Vibrational levels v = 0 to 3 of ¹¹⁴Cd³⁴S

The ¹Σ⁺ state of ¹¹⁴Cd³⁴S, not rotating, is modelled in cm⁻¹ on the whole line by

H = −1.649 d²/dx² + V, V = 20270y² + 600y³ + 100y⁴ − 400y⁵, y = 1 − e⁻ˣ < 1.

Here x = 1.6(r − 2.26) for a bond length r in Å, and the reduced mass 26.165 u gives the kinetic coefficient K = 1.649. V was fitted to CCSD(T)/def2-TZVPP energies from 2.05 to 2.60 Å (rms error 1 cm⁻¹ about its unrounded minimum) and made to keep a single well outside that range; the rounded numbers define H.

Enclose the eigenvalues E₀ < … < E₃. Could a single Morse curve have these 4 levels? All claims are about this model, not about experiment.

Bounds, including derived ones and any figure marked "at least", are rounded outwards (lower ones down, upper ones up). Unless stated otherwise, widths and differences come from the printed numbers.

A lower bound on E₃ from a trial function needs one on E₄ first. The Morse curve M = 20100(y + 0.001)² − 4 lies under V, since V − M ≈ 3.98 − 40.2y + 170y² + 600y³ + 100y⁴ − 400y⁵ is never negative for y ≤ 1 (Sturm's theorem). Its levels, 364.4789(v + ½) − 1.649(v + ½)² − 4, are lower bounds by the min–max principle: E₀ ≥ 177.8, E₁ ≥ 539.0, E₂ ≥ 896.8, E₃ ≥ 1251.4 and E₄ ≥ 1602.7.

As trial functions take φ_v = exp(−(110.46 − v)x − 110.9e⁻ˣ) L_v^(220.92 − 2v)(221.8e⁻ˣ), with L a Laguerre polynomial. They are the eigenfunctions of a Morse curve close to 20281(y + 0.000541)², and their mean energies ε and variances σ² are rational. Kato's inequalities, ε − σ²/(β − ε) ≤ E_v ≤ ε + σ²/(ε − α) for E_(v−1) ≤ α < ε < β ≤ E_(v+1), pass each level's best bound so far to its neighbour. Going down, the first step is 1260.55990 − 4.7527/(1602.7 − 1260.55990) for E₃. Going up from E₀ ≤ 182.4336, the first step is 544.94662 + 1.937/362.51302 for E₁.

v | ε | σ² | lower | upper
0 | 182.43354 | 1.070 | 182.4305 | 182.4336
1 | 544.94662 | 1.937 | 544.9412 | 544.9520
2 | 904.32398 | 2.059 | 904.3182 | 904.3298
3 | 1260.55990 | 4.7527 | 1260.5460 | 1260.5733

Lehmann's method uses all functions at once: if (H − λ)(H − 1602.7) is negative on a j-dimensional space, at least j levels lie between λ and 1602.7, and as at most 4 lie below that, E_(4−j) > λ. Take exp(−(107.46 + k)x − 110.9e⁻ˣ) for k = 0, …, N − 1, which span φ₀ to φ₃ at N = 4. With Ritz values from above, the widths, in parts per million of the fundamental (362.5 cm⁻¹), are as follows. The first row is the table above, and the others are taken before rounding. Only the first row's time includes optimizing the exponents.

functions | E₀ | E₁ | E₂ | E₃ | time
one each | 8.6 | 30 | 32 | 75 | 400 ms
N = 4 | 0.049 | 1.8 | 6.7 | 37 | 4 ms
N = 8 | <0.001 | <0.001 | <0.001 | 0.0058 | 7 ms
N = 12 | <0.001 | <0.001 | <0.001 | <0.001 | 10 ms

Combining the same 4 functions divides the width by 180 for E₀, and by 2.0 for E₃. For v = 1, ε is provably below E_v (by 0.00081), so the mean alone would have been a false upper bound. The best of these enclosures for ¹¹⁴Cd³⁴S, rounded outwards, are:

v | E_v | E_v − 2E_(v−1) + E_(v−2)
0 | [182.43094, 182.43095] | –
1 | [544.94743, 544.94744] | –
2 | [904.32331, 904.32332] | [−3.14063, −3.14059]
3 | [1260.55335, 1260.55336] | [−3.14586, −3.14582]

A Morse spectrum has equal second differences, so these levels are not one. Extrapolating it from the lowest three gives 3E₂ − 3E₁ + E₀ for v = 3. That lies in [1260.55855, 1260.55862], and is too high by at least 0.0051 cm⁻¹.

Gaps and ratios use the printed bounds unless stated. Intermediate decimals and uncertified values are each rounded from full precision.